The ground-state spin of Fe₁₂ as a Möbius ladder with 6 rungs

All 12 sites are Fe³⁺ (s = 5/2). H = Σ J Sᵢ·Sⱼ over 18 bonds (model values, cm⁻¹):
J = 50 on 1–7, 2–8, 3–9, 4–10, 5–11, 6–12
J = 20 on 1–2, 1–12, 2–3, 3–4, 4–5, 5–6, 6–7, 7–8, 8–9, 9–10, 10–11, 11–12
Without diagonalizing, which total spin from 0 to 30 has the least energy E(S)? M is the total Sᶻ.

Bounds, including those in the coupled state's steps, are rounded outwards (lower ones down, upper ones up). Differences and the percentage come from the printed bounds.

Lieb–Mattis fails on the loop 1–2–3–4–5–6–7–1, with its 7 antiferromagnetic bonds. A best collinear state turns 2, 4, 6, 7, 9, 11 down and frustrates 1–12, 6–7, for an energy −3375 + 2×250 = −2875 and |M| = 0.

S(A) sums the spins on the sites A, and a ⊗ b → c gives the sizes of two spins and of their sum. In a coupled state Sᵢ acts as gᵢS(A) (projection theorem), with g = 1 at first. Joining A to B adds the energy K times the product S(A)·S(B), where K = Σ J gᵢgⱼ over the bonds between them:
  Align S(1,6) to 5: g = 1/2.
  Align S(2,7) to 5: g = 1/2.
  Align S(3,8) to 5: g = 1/2.
  Align S(4,9) to 5: g = 1/2.
  Align S(5,10) to 5: g = 1/2.
  S(5,10) with S₁₁, 5 ⊗ 5/2 → 5/2: product (8.75 − 30 − 8.75)/2 = −15, K = 50×(1/2) + 20×(1/2) = 35, energy −525; g scales by (30 − 15)/8.75 = 12/7 and −5/7.
  S(4,9) with S(5,10,11), 5 ⊗ 5/2 → 5/2: product (8.75 − 30 − 8.75)/2 = −15, K = 2×20×(1/2)×(6/7) + 50×(1/2)×(6/7) = 270/7, energy −4050/7; g scales by (30 − 15)/8.75 = 12/7 and −5/7.
  S(1,6) with S₁₂, 5 ⊗ 5/2 → 5/2: product (8.75 − 30 − 8.75)/2 = −15, K = 20×(1/2) + 50×(1/2) = 35, energy −525; g scales by (30 − 15)/8.75 = 12/7 and −5/7.
  S(1,6,12) with S(2,7), 5/2 ⊗ 5 → 5/2: product (8.75 − 8.75 − 30)/2 = −15, K = 2×20×(1/2)×(6/7) + 50×(1/2)×(6/7) = 270/7, energy −4050/7; g scales by (8.75 − 15)/8.75 = −5/7 and 12/7.
  S(3,8) with S(4,5,9,10,11), 5 ⊗ 5/2 → 5/2: product (8.75 − 30 − 8.75)/2 = −15, K = 2×20×(1/2)×(6/7) + 50×(1/2)×(6/7) = 270/7, energy −4050/7; g scales by (30 − 15)/8.75 = 12/7 and −5/7.
  S(1,2,6,7,12) with S(3,4,5,8,9,10,11), 5/2 ⊗ 5/2 → 0: product (0 − 8.75 − 8.75)/2 = −8.75, K = 2×20×(6/7)×(6/7) + 50×(6/7)×(6/7) + 20×(−30/49)×(150/343) + 20×(−125/343)×(25/49) > 57.04, energy < −499.1.
So min E ≤ −2×525 − 3×4050/7 − 499.1 < −3284.8, with S = 0. A matrix-product state certifies E(0) ≤ −3658.4. Any sector with a lower bound above that is out.

Split H − 140M into solvable pieces and their symmetry images, whose minima add up to a lower bound. M′ is a piece's own M:
  10 S₁·S₇ − 20M′ is least at 5/2 ⊗ 5/2 → 1: 10×(−7.75) − 20×1 = −97.5; likewise S₂·S₈, S₃·S₉, S₄·S₁₀, S₅·S₁₁ and S₆·S₁₂
  20 S(1,6)·S(7,12) − 60M′ is least at 5 ⊗ 5 → 2: 20×(−27) − 60×2 = −660 [6 images]
Bonds in several pieces get their full J: 2×20 + 10 = 50 on 1–7 (and bonds equivalent by symmetry). The pieces' fields total 2×60 + 20 = 140 on every site. The sum is −6×97.5 − 6×660 = −4545, so at M = S, E(S) ≥ −4545 + 140S. That reaches −3658.4 at S ≈ 6.33, and excludes S ≥ 7.

A moment bound minimizes ⟨H⟩ requiring only ⟨O†O⟩ ≥ 0 for spin polynomials O of a given degree (at degree 3, scalars and vectors on connected sites), and that S² acts as S(S+1) in the moments used. Optimality adds two facts about a sector's lowest state: ⟨[H, Sᵢ·Sⱼ×Sₖ]⟩ = 0, and ⟨[O, [H, O]]⟩ ≥ 0 for O = Σ c Sᵢ·Sⱼ. Certified bounds on E(S) (costs are for S = 0), with a dash where one wasn't run:
S | multiplets | degree 1 (6 moments, <0.1 s) ≥ | degree 2 (126, 0.1 s) ≥ | + optimality (126, 0.2 s) ≥ | + degree 3 (546, 1 s) ≥ | trial ≤
0 | 1,949,156 | −4443.7 | −3693.9 | −3685.1 | −3662.7 | −3658.4
1 | 5,696,691 | −4429.2 | −3678.6 | −3669.8 | −3648.2 | −3633.9
2 | 9,010,561 | −4400.0 | −3648.4 | – | – | –
3 | 1.2×10⁷ | −4356.4 | −3602.7 | – | – | –
4 | 1.3×10⁷ | −4298.2 | −3541.5 | – | – | –
5 | 1.4×10⁷ | −4225.4 | −3464.7 | – | – | –
6 | 1.5×10⁷ | −4138.1 | −3372.5 | – | – | –
The spins not listed are already excluded.

Degree 1 removes none; degree 2 removes S = 2 to 6; optimality removes none; degree 3 removes S = 1. E(0) is enclosed to 4.3 cm⁻¹ (0.12% of 3658.4). So the ground state has S = 0, as the collinear state suggests. The lowest level of another spin lies between −3648.4 + 3658.4 = 10 and −3633.9 + 3662.7 = 28.8 cm⁻¹ higher.

Uncertified, symmetrized ⟨Sᵢ·Sⱼ⟩ at S = 0 in the last relaxation (trial state in brackets), for one bond of each symmetry class: −5.57 (−5.56) on 1–2, −7.75 (−7.74) on 1–7.